Weighted Anderson clusters for the spin-3/2 Heisenberg J₁–J₂ chain with three-site exchange

Each site n ∈ ℤ has a spin Sₙ of length 3/2 (ħ = 1), and

H = Σₙ [Sₙ·Sₙ₊₁ + 0.25 Sₙ·Sₙ₊₂ + 0.1 {Sₙ·Sₙ₊₁, Sₙ₊₁·Sₙ₊₂}],

where braces are an anticommutator. Bound the ground-state energy per site, e, by sharing each coupling among its copies in a finite cluster, equally and then optimally.

Gaps come from the printed, rounded bounds.

If the translates of K add up to H, then e is at least K's lowest level. All bounds are verified and rounded outwards. On S₁S₂S₃, equal shares give

K = (1/2) (S₁·S₂ + S₂·S₃) + (1/4) S₁·S₃ + (1/10) {S₁·S₂, S₂·S₃}.

For total spin 3/2, with S₁ + S₂ of length 0, 1, 2 or 3, the matrix is [[−15/8, −√3/2, 0, 0], [−√3/2, −59/40, −√15/25, 0], [0, −√15/25, −51/40, 3√35/50], [0, 0, 3√35/50, −99/40]]. The sectors of K begin at −1.775 for total spin ½ (2 multiplets), −(67 + 4√85)/40 ≈ −2.597 for 3/2 (4), −1.375 for 5/2 (3), 0.225 for 7/2 (2) and 3.825 for 9/2 (1). So e ≥ −2.597.

On S₁…S₅, equal shares give

K = (1/4) (S₁·S₂ + S₂·S₃ + S₃·S₄ + S₄·S₅) + (1/12) (S₁·S₃ + S₂·S₄ + S₃·S₅) + (1/30) ({S₁·S₂, S₂·S₃} + {S₂·S₃, S₃·S₄} + {S₃·S₄, S₄·S₅}).

The lowest sectors of K begin at −2.372 for total spin ½ (20 multiplets), −2.490 for 3/2 (34), −2.167 for 5/2 (36) and −1.604 for 7/2 (30). So e ≥ −2.490.

The lowest multiplet has ⟨S₁·S₂⟩ = −1.15, ⟨S₂·S₃⟩ = −0.63, ⟨S₃·S₄⟩ = −0.63 and ⟨S₄·S₅⟩ = −1.15; ⟨S₁·S₃⟩ = −1.82, ⟨S₂·S₄⟩ = −2.47 and ⟨S₃·S₅⟩ = −1.82; ⟨{S₁·S₂, S₂·S₃}⟩ = −9.87, ⟨{S₂·S₃, S₃·S₄}⟩ = −13.00 and ⟨{S₃·S₄, S₄·S₅}⟩ = −9.87. To first order, moving part of a positive coupling to a copy with a higher mean raises the level, though the joint optimum need not follow this for every copy. Optimizing and rounding gives

K = 0.1 S₁·S₂ + 0.4 S₂·S₃ + 0.4 S₃·S₄ + 0.1 S₄·S₅ + 0.14 S₁·S₃ − 0.03 S₂·S₄ + 0.14 S₃·S₅ + 0.02 {S₁·S₂, S₂·S₃} + 0.06 {S₂·S₃, S₃·S₄} + 0.02 {S₃·S₄, S₄·S₅}.

The lowest sectors of K begin at −2.140 for total spin ½, −2.434 for 3/2, −2.276 for 5/2, −2.102 for 7/2 and −2.186 for 9/2. So e ≥ −2.434.

Matrix-product states of bond dimension χ give e ≤ −2.138 (χ = 2), −2.325 (χ = 4), −2.335 (χ = 8), −2.346 (χ = 16) and −2.347 (χ = 32 to 48). The table has each cluster's lower bound with equal shares, that level's total spin, and the bound with optimized shares. A gap is the distance to −2.347 as a fraction of |e| ≈ 2.347.

cluster | states | equal shares | total spin | gap | optimized | gap | time
S₁S₂S₃ | 64 | −2.597 | 3/2 | 11% | −2.597 | 11% | 0.01 s
S₁…S₄ | 256 | −3.473 | 0 | 48% | −2.597 | 11% | 0.02 s
S₁…S₅ | 1024 | −2.490 | 3/2 | 6.1% | −2.434 | 3.7% | 0.2 s
S₁…S₆ | 4096 | −2.986 | 0 | 27% | −2.418 | 3.0% | 1 s
S₁…S₇ | 16384 | −2.441 | 3/2 | 4.0% | −2.391 | 1.9% | 4 s

So −2.391 ≤ e ≤ −2.347. The lower bound comes from the row S₁…S₇, by a separate certificate that is not printed. Optimized, S₁…S₅ already beats the −2.441 of seven spins with equal shares. On S₁…S₆ optimizing gains 0.568. With the rest kept equal, reweighting Sₙ·Sₙ₊₁ alone recovers 99% of the unrounded gain; Sₙ·Sₙ₊₂ alone, 0.1%; {Sₙ·Sₙ₊₁, Sₙ₊₁·Sₙ₊₂} alone, 3% (separate gains need not add up).

On S₁…S₇, the rounded shares below, listed from left to right, prove e ≥ −2.394. This cluster's −2.391 in the table above uses the shares before rounding. At the optimum, some state of the lowest level gives all copies of a term one mean. The means are uncertified.

term | copies' means at equal shares | new shares | common mean at the optimum | trial state
Sₙ·Sₙ₊₁ | −1.64, −0.73, −0.67, −0.67, −0.73, −1.64 | 0.04, 0.2, 0.26, 0.26, 0.2, 0.04 | −0.772 | −0.826
Sₙ·Sₙ₊₂ | −1.27, −2.16, −2.11, −2.16, −1.27 | 0.04, 0.05, 0.07, 0.05, 0.04 | −1.987 | −1.853
{Sₙ·Sₙ₊₁, Sₙ₊₁·Sₙ₊₂} | −6.82, −11.88, −11.60, −11.88, −6.82 | 0.01, 0.03, 0.02, 0.03, 0.01 | −11.216 | −10.585

Periodic rings have the uncertified energies per site −2.1730 for 6 sites (above [−2.391, −2.347]), −2.0823 for 7 (above) and −2.3885 for 8 (inside).

With coupling J on {Sₙ·Sₙ₊₁, Sₙ₊₁·Sₙ₊₂}, the cluster S₁…S₅ has these rounded best shares. The upper bounds use χ ≤ 16.

J | equal-share bound | shares of Sₙ·Sₙ₊₁ | Sₙ·Sₙ₊₂ | {Sₙ·Sₙ₊₁, Sₙ₊₁·Sₙ₊₂} | e ≥ | e ≤
0.05 | −2.133 | 0.185, 0.315, 0.315, 0.185 | 0.125, 0, 0.125 | 0.015, 0.02, 0.015 | −1.926 | −1.909
0.15 | −3.078 | 0.12, 0.38, 0.38, 0.12 | 0.14, −0.03, 0.14 | 0.04, 0.07, 0.04 | −3.049 | −2.901
0.2 | −3.697 | 0.11, 0.39, 0.39, 0.11 | 0.12, 0.01, 0.12 | 0.07, 0.06, 0.07 | −3.673 | −3.482
0.3 | −4.960 | 0.1, 0.4, 0.4, 0.1 | 0.1, 0.05, 0.1 | 0.12, 0.06, 0.12 | −4.940 | −4.669